Certifying the spin gap of a C₉H₅ cation with two triangles and one hexagon in the Pariser–Parr–Pople model

The neutral parent is C₉H₅, with the SMILES [CH2]C1=C2C=C2C=C2C=C21. Its nine carbons, numbered in that order, have one π orbital each, and the 11 bonds are 1–2–…–9, 2–9, 3–5 and 7–9. The Hamiltonian is H = −t Σ hᵢⱼ + U Σ nᵢ↑nᵢ↓ + Σ Vᵢⱼ(nᵢ − 1)(nⱼ − 1), where hᵢⱼ = Σσ (c†ᵢσ cⱼσ + h.c.) hops along a bond. Here t = 2.4 eV and U = 11.26 eV. The geometry is idealized as flat, with bonds of 1.4 Å, regular rings and radial bonds from the rings. The last sum has each pair of atoms once. At r Å apart, Vᵢⱼ is Ohno's form U/√(1 + (Ur/14.4)²) rounded to 0.01 eV, which at the shortest distances gives 7.59 eV at 1.40 Å, 5.25 eV at 2.425 Å and 4.68 eV at 2.80 Å.

For eight π electrons in this finite lattice model, E(S) is the lowest energy with total spin S. Which spin lies lowest, and by how much?

Bounds are rounded outwards (lower ones down, upper ones up). Gaps and percentages come from the rounded numbers.

The Hückel levels are −6.250, −4.800, −3.136, −0.816, 1.196, 2.400 (twice), 3.953 and 5.054 eV, so eight free electrons close a shell below a gap of 2.012 eV. Atom by atom, the frontier orbitals are (0.50, 0.17, −0.22, −0.35, 0.10, 0.60, 0.10, −0.35, −0.22) at −0.816 eV and (0.65, −0.32, −0.24, 0.40, 0.04, −0.18, 0.04, 0.40, −0.24) at 1.196 eV. The table has the first four of the five possible spins.

S | multiplets | free electrons | E(S) ≤ (Lanczos vector)
0 | 5,292 | −30.00 | −24.393
1 | 7,560 | −27.99 | −22.814
2 | 2,700 | −22.46 | −18.684
3 | 315 | −15.26 | −12.707

The trial states suggest Δ = E(1) − E(0) ≈ 1.579 eV, but a positive lower bound on Δ needs a lower bound on E(1) above −24.393 eV. We minimize ⟨H⟩ over moments for which ⟨A†B⟩ is a positive semidefinite matrix, and verify the dual solution in interval arithmetic. The sector enters as ⟨A†Z⟩ = 0 for Z = Σnᵢ − 8 and the total Sᶻ − S and S⁺, which annihilate a multiplet's top state. Moments are averaged over the symmetry (3↔9, 4↔8, 5↔7). Rung 0 draws A and B from 1, cᵢσ, nᵢ, nᵢ↑nᵢ↓, cᵢ↑cᵢ↓ and the spins Sᵢ, and each later rung adds a family, all together with adjoints, spin-rotated images and i ↔ j.

rung | added | moments | seconds | E(0) ≥ | E(1) ≥ | Δ ≥ | Δ ≤
0 | – | 156 and 282 | 0.3 | −31.001 | −29.178 | −4.785 | 8.187
1 | nᵢ↓cᵢ↑ on the 9 atoms | 216 and 402 | 0.4 | −27.824 | −26.296 | −1.903 | 5.010
2 | c†c and cc on all 36 pairs (the D, Q and G conditions) | 1131 and 2844 | 59 | −24.685 | −23.095 | 1.298 | 1.871
3 | Sᶻᵢcⱼ↑ + S⁻ᵢcⱼ↓ on the 11 bonds | 1308 and 3204 | 64 | −24.667 | −23.089 | 1.304 | 1.853
4 | nᵢcⱼ↑ on the 11 bonds | 1643 and 3888 | 87 | −24.636 | −23.070 | 1.323 | 1.822

Rung 2 is the first to prove Δ > 0, and the last bracket is 32% as wide as the expected gap. For the other spins, rung 1 without the condition on S⁺ gives E(S) ≥ −21.780 eV for all S ≥ 2. So the ground state is a singlet, and these bounds put every other spin at least 1.323 eV higher. The differences of each rung's two lower bounds, 1.528, 1.590, 1.578 and 1.566 eV from rung 1 on, are only estimates. At rung 1, a rotation-invariant mixture with only ⟨S²⟩ ≥ 2 has 216 moments and gives E(1) ≥ −27.824 eV, a loss of 1.528 eV. Keeping Sᶻ = 1 but dropping the condition on S⁺ gives −26.296 eV, with no loss at these digits.

Some uncertified moments at rung 4, beside the symmetry-averaged trial states', are:

moment | S = 0, optimum | S = 0, trial | S = 1, optimum | S = 1, trial
⟨Sᶻ₁⟩ | 0.000 | 0.000 | 0.399 | 0.416
⟨Sᶻ₂⟩ | 0.000 | 0.000 | 0.048 | 0.052
⟨Sᶻ₃⟩ | 0.000 | 0.000 | 0.038 | 0.032
⟨Sᶻ₄⟩ | 0.000 | 0.000 | 0.167 | 0.169
⟨Sᶻ₅⟩ | 0.000 | 0.000 | −0.026 | −0.032
⟨Sᶻ₆⟩ | 0.000 | 0.000 | 0.193 | 0.195
⟨h₁₂⟩ | 1.503 | 1.540 | 0.785 | 0.741
⟨h₂₃⟩ | 0.766 | 0.742 | 1.077 | 1.107
⟨h₃₄⟩ | 1.361 | 1.392 | 0.959 | 0.967
⟨h₃₅⟩ | 0.906 | 0.916 | 0.916 | 0.927
⟨h₄₅⟩ | 0.992 | 0.993 | 1.137 | 1.159
⟨h₅₆⟩ | 1.198 | 1.217 | 1.058 | 1.069
electrons per orbital at −3.136 | 1.939 | 1.952 | 1.874 | 1.885
electrons per orbital at −0.816 | 1.840 | 1.866 | 1.049 | 1.052
electrons per orbital at 1.196 | 0.134 | 0.114 | 0.956 | 0.995
electrons per orbital at 2.400 | 0.044 | 0.031 | 0.070 | 0.043

For the plain Hubbard model on the same graph, in units of t, the first rungs give these lower bounds on Δ.

model | E(0) ≤ | E(1) ≤ | difference | rung 1 | rung 2
Hubbard, U = 1t | −10.814 | −10.169 | 0.645 | 0.541 | 0.622
Hubbard, U = 2t | −9.420 | −8.915 | 0.505 | 0.170 | 0.414
Hubbard, U = 4t | −7.411 | −7.078 | 0.333 | −0.502 | 0.036